Degenerate orbitals and ferromagnetism on a graph of eight sites and 14 bonds

N electrons have the one-particle Hamiltonian T for each spin, and a repulsion U > 0 on every site. Find the lowest eigenvalue E₀ and all ground states for
  (a) T = (c₁†c₂ + c₁†c₃ + c₁†c₄ + c₂†c₅ + c₂†c₆ + c₃†c₄ + c₃†c₅ + c₃†c₇ + c₄†c₆ + c₄†c₈ + c₅†c₆ + c₅†c₇ + c₆†c₈ + c₇†c₈ + h.c.); N = 3
  (b) T = (c₁†c₂ + c₁†c₃ + c₁†c₄ + 2c₂†c₅ + c₂†c₆ + c₃†c₄ + 2c₃†c₅ + 2c₃†c₇ + c₄†c₆ + 2c₄†c₈ + 2c₅†c₆ + c₅†c₇ + 2c₆†c₈ + c₇†c₈ + h.c.) + 3c₃†c₃ + 3c₅†c₅ + 3c₈†c₈; N = 2
  (c) T = (−c₁†c₂ − c₁†c₃ − c₁†c₄ + 2c₂†c₅ + 2c₂†c₆ + c₃†c₄ + c₃†c₅ + c₃†c₇ + c₄†c₆ + 2c₄†c₈ + c₅†c₆ + c₅†c₇ + 2c₆†c₈ + 2c₇†c₈ + h.c.) + 3c₂†c₂ + 6c₈†c₈; N = 2
  (d) T = (c₁†c₂ − c₁†c₃ + c₁†c₄ + c₂†c₅ − c₂†c₆ − c₃†c₄ + c₃†c₅ + c₃†c₇ − c₄†c₆ − c₄†c₈ − c₅†c₆ + c₅†c₇ + c₆†c₈ + c₇†c₈ + h.c.); N = 2

(a) With b = c₁ + c₂, c₁ + c₃ + c₄, c₂ + c₅ + c₆, c₃ + c₅ + c₇, c₄ + c₆ + c₈, c₇ + c₈, Σ b†b has T's hoppings and the diagonal (2, 2, 2, 2, 2, 2, 2, 2). So T = Σ b†b − 2Σ c†c, and as the squares and the repulsion are nonnegative, E₀ ≥ −2N = −6. Equality requires that no site is doubly occupied, and that all electrons are in orbitals that every b annihilates. These are spanned by
  φ₁ = (1, −1, −1, 0, 1, 0, 0, 0)
  φ₂ = (1, −1, 0, −1, 0, 1, 0, 0)
  φ₃ = (0, 0, 1, −1, 0, 0, −1, 1)
Filling each with spin up reaches the bound. Sites 5, 6 and 8 belong to one orbital each, so in a ground state each orbital has just one electron. Where two orbitals overlap, avoiding double occupancy then makes their spins symmetric (Mielke and Tasaki). Some of the overlaps link φ₁ and φ₂ at site 1; φ₁ and φ₃ at site 3, so the ground states are one multiplet of spin 3/2, at E₀ = −6.

(b) With b = c₁ + c₂, c₁ + c₃ + c₄, c₂ + 2c₅ + c₆, 2c₃ + c₅ + c₇, c₄ + c₆ + 2c₈, c₇ + c₈, Σ b†b has T's hoppings and the diagonal (2, 2, 5, 2, 5, 2, 2, 5). So T = Σ b†b − 2Σ c†c, and E₀ ≥ −2N = −4. The null orbitals are
  φ₁ = (1, −1, 0, −1, 0, 1, 0, 0)
  φ₂ = (2, −2, 0, −2, 1, 0, −1, 1)
Sites 6 and 8 belong to one orbital each. Some of the overlaps link φ₁ and φ₂ at site 1, so the ground states are one multiplet of spin 1, at E₀ = −4.

(c) With b = c₁ − c₂, c₁ − c₃ − c₄, 2c₂ + c₅ + c₆, c₃ + c₅ + c₇, c₄ + c₆ + 2c₈, c₇ + 2c₈, Σ b†b has T's hoppings and the diagonal (2, 5, 2, 2, 2, 2, 2, 8). So T = Σ b†b − 2Σ c†c, and E₀ ≥ −2N = −4. The null orbitals are
  φ₁ = (0, 0, 1, −1, −1, 1, 0, 0)
  φ₂ = (0, 0, 2, −2, 0, 0, −2, 1)
Sites 6 and 8 belong to one orbital each. Some of the overlaps link φ₁ and φ₂ at site 3, so the ground states are one multiplet of spin 1, at E₀ = −4.

(d) With b = c₁ + c₂, c₁ − c₃ + c₄, c₂ + c₅ − c₆, c₃ + c₅ + c₇, c₄ − c₆ − c₈, c₇ + c₈, Σ b†b has T's hoppings and the diagonal (2, 2, 2, 2, 2, 2, 2, 2). So T = Σ b†b − 2Σ c†c, and E₀ ≥ −2N = −4. The null orbitals are
  φ₁ = (−1, 1, 0, 1, 0, 1, 0, 0)
  φ₂ = (0, 0, 1, 1, 0, 0, −1, 1)
Sites 6 and 8 belong to one orbital each. Overlaps link φ₁ and φ₂ at site 4, so the ground states are one multiplet of spin 1, at E₀ = −4.